The spin of six strongly repelling electrons on a seven-site cluster with 12 bonds

The seven sites have one orbital each, and the 12 bonds are 1–2–…–7, 1–7, 2–4, 2–6, 3–6, 3–7 and 4–7. The Hamiltonian is H = −t Σ hᵢⱼ + U Σ nᵢ↑nᵢ↓, where hᵢⱼ = Σσ (c†ᵢσ cⱼσ + h.c.) hops along a bond. Here t = 1, so energies are in units of t.

This finite Hubbard model holds six electrons, and E(S) is its lowest energy with total spin S. Which spin does the ground state have at large U, and from which U on can that be proved?

Each U that suffices for the proof is rounded up, as are bounds marked ≤. Ratios come from the printed numbers.

The one-electron levels are −3.64575, −0.73205, 0 (three times), 1.64575 and 2.73205. The fully polarized state fills the lowest six, for an energy of −2.7321 at any U. There is one hole, and the product of the matrix elements −t is negative around the loop through sites 2, 3 and 4, so Nagaoka's sign condition fails. Let T be the hopping, P project on states with no doubly occupied site, and Q = 1 − P. At U = ∞ only PTP is left.

S | multiplets in P | in Q | lowest of T | lowest of PTP
0 | 35 | 455 | −8.7556 | −3.0562
1 | 63 | 525 | −8.7556 | −3.1192
2 | 35 | 105 | −8.0236 | −3.1769
3 | 7 | 0 | −2.7321 | −2.7321

The quintet wins at U = ∞, and since that state feels no repulsion, its energy E* ≈ −3.1769 is an upper bound at every U. For another spin, let γ be the height of PTP above E*, and κ the depth of T below E*, so that Q(H − E*)Q ≥ U − κ. With B = QTP, the Schur complement shows that this spin lies above E* once U > κ + ‖B(PTP − E*)⁻¹B†‖, and more crudely once U > κ + ‖B‖²/γ. For S = 1 the crude value is about 5.5787 + 23.31/0.0577. Keeping all of QHQ gives the exact U at which the spin passes E*. Each value is rounded up and verified (0.3 s in all), and covers every larger U. S = 3 has no states in Q, and stays above E*.

S | κ | γ | ‖B‖² | U that suffices: crude | with the resolvent | with all of QHQ
0 | 5.5787 | 0.1207 | 26.46 | 225 | 154 | 147
1 | 5.5787 | 0.0577 | 23.31 | 410 | 281 | 274

So the ground state is a quintet for every U ≥ 274. The crude test asks for 1.50 times that, and the resolvent for 1.03 times. The quintet's own energy is lower at finite U, and an upper bound found at one U holds for all smaller U. Using it in place of E* extends the proof a step at a time.

from U | E(2) ≤ | first other spin to reach it | proved down to U
274 | −3.2284 | 1 | 145
145 | −3.2743 | 1 | 102
102 | −3.3154 | 1 | 80.2
80.2 | −3.3531 | 1 | 67.2
67.2 | −3.3872 | 1 | 58.5
58.5 | −3.4184 | 1 | 52.4
52.4 | −3.4465 | 1 | 47.8
47.8 | −3.4724 | 1 | 44.3

Together these prove S = 2 for all U ≥ 44.3, where we stop. Uncertified values of E(S) − E*, for the spins that depend on U, are:

U | S = 0 | S = 1 | S = 2
10 | −1.458 | −1.473 | −1.350
20 | −0.718 | −0.712 | −0.700
50 | −0.227 | −0.255 | −0.283
100 | −0.055 | −0.100 | −0.141
200 | 0.032 | −0.021 | −0.071
500 | 0.085 | 0.026 | −0.028
1000 | 0.103 | 0.042 | −0.014

Other electron numbers N < 7 go the same way.

N | E* | other S | κ | γ | ‖B‖² | U with the resolvent | with all of QHQ
2 | −5.9508 (S = 0) | 1 | −1.5730 | 1.5730 | 0.00 | 0 | 0
3 | −6.2500 (S = 1/2) | 3/2 | −1.8722 | 1.8722 | 0.00 | 0 | 0
4 | −5.7339 (S = 0) | 1 | 2.2897 | 0.0876 | 18.09 | 138 | 132
4 | the same | 2 | −1.3561 | 1.3561 | 0.00 | 0 | 0
5 | −4.5415 (S = 3/2) | 1/2 | 4.2141 | 0.0408 | 23.00 | 344 | 337
5 | the same | 5/2 | −0.1637 | 0.1637 | 0.00 | 0 | 0